Temple's bound for He₂H₃⁶⁺ as a trigonal bipyramid

Nuclei 1–3 (charge 1) are at height z = 0, 0.9 from the z axis, at azimuths 0°, 120° and 240°; nucleus 4 (charge 2) is at (0,0,1.5); nucleus 5 (charge 2) is at (0,0,−1.5). They are held fixed. An electron in ℝ³, at distances r₁, …, r₅ from them, has H = −½Δ − 1/r₁ − 1/r₂ − 1/r₃ − 2/r₄ − 2/r₅ in atomic units. We enclose its ground energy E from a trial function's mean ⟨H⟩ and variance σ².

Bounds are rounded outwards (lower ones down, upper ones up), and gaps come from the printed numbers. Each basis's ⟨H⟩ and Eckart's numerator are rounded up, and ρ and Eckart's denominator down.

The point group D₃h makes the sites within {1–3} and {4,5} equivalent. The distances, which the sums use unrounded, are
site | to 1 | to 2 | to 3 | to 4 | to 5 | others' charge/distance, summed | ⟨H⟩ in its 1s orbital
1 | 0 | 1.56 | 1.56 | 1.75 | 1.75 | 3.57 | −3.73
4 | 1.75 | 1.75 | 1.75 | 0 | 3 | 2.38 | −4.37

The ground state has no node, so the group leaves it unchanged, and all trial functions below are invariant too. If ρ is at most the next level of that symmetry, then ⟨(H−E)(H−ρ)⟩ ≥ 0, so E ≥ ⟨H⟩ − σ²/(ρ − ⟨H⟩) once ⟨H⟩ < ρ. Birman–Schwinger with N Sturmian shells on each of the 5 sites and a bounded tail certifies these floors under the first three such levels:
N | lowest | second | third | time
2 | −6.75 | −4.93 | −3.65 | 30 ms
4 | −5.05 | −4.00 | −2.41 | 30 ms
6 | −4.86 | −3.73 | −2.33 | 40 ms
8 | −4.82 | −3.65 | −2.32 | 60 ms
12 | −4.80 | −3.61 | −2.32 | 0.2 s
20 | −4.788 | −3.585 | −2.309 | 4.8 s
So take ρ = −3.59.

As a first trial function u, add up
6e^(−1.2rᵢ²) + e^(−8rᵢ²) for i = 1–3;
10e^(−1.2rᵢ²) + 9e^(−8rᵢ²) for i = 4,5.
With T = −½Δ and V = T − H, normalized u has ⟨T⟩ = 1.42, ⟨V⟩ = 6.09, ‖Tu‖² = 8.029, 2⟨Tu,Vu⟩ = 28.943 and ⟨V²⟩ = 45.777. So ⟨H⟩ is in [−4.67, −4.66] and σ² = ‖Hu‖² − ⟨H⟩² ≈ 8.029 − 28.943 + 45.777 − 21.804, from unrounded integrals, is at most 3.06, which gives E ≥ −4.67 − 3.06/1.07 ≥ −7.53.

Now give each site Gaussians with exponents 0.06×2.5ʲ, j = 0–31 for s, 1–10 for p, 1–6 for d and 2–4 for f, and keep their combinations of that symmetry; the interval integrals take 10 s. Temple uses the Ritz vector, and Lehmann's bound is Temple's maximized over the basis, which grows in j or in angular momentum, whichever gives the smaller σ². The split is the percentage of σ² within 0.08 of a site, from 0.08 to 0.8, and beyond 0.8 (uncertified).
basis | size | ⟨H⟩ | σ² ≤ | split | Temple | Lehmann | its gap/(−E)
s, j≤3 | 8 | −4.575 | 2.25 | 36/51/13 | −6.86 | −6.09 | 32%
sp, j≤3 | 14 | −4.646 | 1.85 | 41/52/7 | −6.40 | −5.67 | 21%
sp, j≤6 | 26 | −4.777 | 1.80 | 87/12/1 | −6.30 | −5.19 | 8.6%
sp, j≤10 | 42 | −4.782 | 0.397 | 95/3/2 | −5.12 | −4.89 | 2.3%
sp, j≤15 | 52 | −4.7824 | 0.0595 | 67/17/16 | −4.833 | −4.818 | 0.74%
sp, j≤20 | 62 | −4.7824 | 0.0239 | 19/42/39 | −4.803 | −4.800 | 0.37%
spd, j≤20 | 80 | −4.78459 | 0.00551 | 74/14/12 | −4.7893 | −4.7882 | 0.075%
spd, j≤25 | 90 | −4.78459 | 0.00192 | 24/41/35 | −4.7862 | −4.7859 | 0.027%
spdf, j≤25 | 102 | −4.784684 | 0.000492 | 84/8/8 | −4.78510 | −4.78507 | 0.0081%
spdf, j≤31 | 114 | −4.7846844 | 0.000109 | 29/36/35 | −4.784776 | −4.784762 | 0.0016%
In the last row Temple's bound is 0.000109/1.19 ≈ 9.2×10⁻⁵ under ⟨H⟩, and beats the Sturmian floor −4.788.

Raising the top exponent from 572 to 55879 divides σ² by 6.7 and lifts Temple's bound by 0.29, while the unrounded ⟨H⟩ moves by 3×10⁻⁵. A missing cusp costs variance in proportion to (charge × ψ)² at the site. The best ψ has |ψ| = 0.33 at {1–3} and |ψ| = 0.79 at {4,5}, which, counting every site, predicts shares of 6% and 94%; within 0.08 of the sites, the row sp, j≤10 has 6% and 94%. In the row sp, j≤6, Lehmann's vector cuts Temple's error, measured from −4.7846844, 3.7-fold although only 72% of it is the wanted state; 28% is the last row's second Ritz state, at −3.58.

Leaving out some of the 114 functions moves the two unrounded bounds as follows:
left out | ⟨H⟩ rises by | Lehmann falls by
j>10 | 2.5×10⁻⁵ | 0.076
exponents up to 0.15 | 1.3×10⁻⁶ | 8.4×10⁻⁶
p | 0.0030 | 0.019
d | 0.0014 | 0.0067
f | 8.8×10⁻⁵ | 0.00078
those on {1–3} | 0.027 | 0.010
those on {4,5} | 0.14 | 0.070

The second level's floor from N = 2, −4.93, is under E itself and can't serve as ρ. With ρ = −4 from N = 4, Temple's last gap would be 0.00014 in place of 9.2×10⁻⁵. Ignoring symmetry, ρ couldn't exceed the first excited level, about −4.384 (uncertified), which would widen the gap at least 2.9-fold. Lehmann's method with two levels under ρ = −2.31 gives E ≥ −4.784721. Its floor for the second level of this symmetry, with the second Ritz value, puts that level in [−3.578495, −3.578415], which is [1.20618, 1.20631] above E. By Eckart's inequality, at most (⟨H⟩ − E)/(ρ − E) ≤ 3.7×10⁻⁵/1.19 ≤ 3.2×10⁻⁵ of the last Ritz vector's squared norm lies outside the true state. Altogether −4.784721 ≤ E ≤ −4.7846844.